A ±J spin glass on the triangular tube, repeating every 21 sites

The infinite triangular tube has sites (0,0,0), (0,1,0), (0,0,1), repeated with period (1,0,0), with metric R² = x² + y² + yz + z². Spins σ = ±1 have H = −Σ J σσ′, with bonds on the pairs at R² = 1. The couplings have period (7,0,0). A cell's sites are a (0,0,0), b (1,0,0), c (2,0,0), d (3,0,0), e (4,0,0), f (5,0,0), g (6,0,0), h (0,1,0), i (1,1,0), j (2,1,0), k (3,1,0), l (4,1,0), m (5,1,0), n (6,1,0), o (0,0,1), p (1,0,1), q (2,0,1), r (3,0,1), s (4,0,1), t (5,0,1), u (6,0,1). Two letters name a bond, which may cross into the next cell. Unless listed, J = 1.

Sample 1: J = −1 on ab, bp, de, fm, hi, ho, ij, ls, pq, qr, rs, tu.
Sample 2: J = −1 on bp, dk, dr, ef, el, ft, kr, mn, nu, rs, st.
Sample 3: J = −1 on ag, ao, cj, dk, gn, kr, qr.
Sample 4: J = −1 on ah, bc, cd, cq, dk, ef, el, es, fm, gu, ip, kl, lm, mn, op.

Bound each sample's ground-state energy per cell, E₀, over all configurations of the infinite lattice.

Per cell, E = −S + 2W, where S is the sum of the strengths |J|, and W is that sum over the broken (positive) terms. A loop with a negative product of J is frustrated: it must break a bond. If such loops are weighted so that those through each term add to at most its strength, their total weight is at most W. Those tried here repeat no letter, and loops must close in the infinite lattice.

Sample 1 has S = 42. Its shortest candidates have 3 terms (aho, bip, els, fmt), and the best weights give W ≥ 4. Breaking ah, bi, el, fm in every cell would pay for these, but gives cdrq no break. Allowing up to 4, 5 terms (14, 38 candidates) gives 6, 7.
The certificate puts weight 1 on bcji, cdrq, delk, fgut, hnuo, lmts, abpih. So E₀ ≥ −42 + 2·7 = −28.
Setting σ = −1 only on a, e, f, h, o, p, s, t, and reversing all spins with each step of (7,0,0), breaks el, fg, ho, ij, ip, mt, qr, so W = 7 and E₀ = −28. The shortest loops proved 57% of W. A ground state can break terms with spare strength only at zero density, and here these are ag, ao, ef, es, fm, gn, jk, jq, kr, mn, op, pq, rs.

Sample 2 has S = 42. Its shortest candidates have 3 terms (bip, dkr, els, fmt, gnu), and the best weights give W ≥ 5. Breaking bi, dk, el, fm, gn in every cell would pay for these, but gives abpo no break. Allowing up to 4, 5 terms (15, 37 candidates) gives 27/4, 7.
The certificate puts weight 1 on bip, els, hnuo; 1/2 on dkr, fmt, cdrq, cdkj, fgut, fgnm, jkrq, gnmtu. So E₀ ≥ −42 + 2·7 = −28.
Setting σ = +1 only on d, e, s breaks bp, cd, ft, kr, ls, mn, nu, so W = 7 and E₀ = −28. The shortest loops proved 71% of W. Strength is spare on ab, ag, ah, ao, bc, cj, cq, de, ef, hi, ij, jq, kl, lm, op, pq, rs, st.

Sample 3 has S = 42. Its shortest candidates have 3 terms (aho, cjq, gnu), and the best weights give W ≥ 3. Breaking ah, cj, gn in every cell would pay for these, but gives abpo no break. Allowing up to 4, 5 terms (9, 31 candidates) gives 5, 6.
The certificate puts weight 1 on abpo, bcji, cdrq, delk, fgnm, agunh. So E₀ ≥ −42 + 2·6 = −30.
Setting σ = +1 only on h, i, j, k, o, p, q, and reversing all spins with each step of (7,0,0), breaks ah, bi, bp, cq, gn, kl, so W = 6 and E₀ = −30. The shortest loops proved 50% of W. Strength is spare on ef, es, ft, hi, ho, ip, jk, jq, kr, lm, ls, mt, ou, pq, rs, st, tu.

Sample 4 has S = 42. Its shortest candidates have 3 terms (aho, bip, cjq, dkr, fmt, gnu), and the best weights give W ≥ 6. Breaking ah, bi, cj, dk, fm, gn in every cell would pay for these, but gives abpo no break. Allowing up to 4, 5 terms (18, 38 candidates) gives 15/2, 8.
The certificate puts weight 1 on abpo, agnh; 1/2 on cjq, dkr, fmt, bcji, desr, delk, fgut, ijqp, klsr, mnut, bcqpi, fgunm. So E₀ ≥ −42 + 2·8 = −26.
Setting σ = +1 only on a, b, d, e, h, i, m, o, and reversing all spins with each step of (7,0,0), breaks ah, bp, cq, dr, gu, ij, kl, mt, so W = 8 and E₀ = −26. The shortest loops proved 75% of W. Strength is spare on cd, ef, el, es, hi, ho, jk, lm, ls, ou, qr, st.

All this took 0.3 s, with the cell's loops already listed.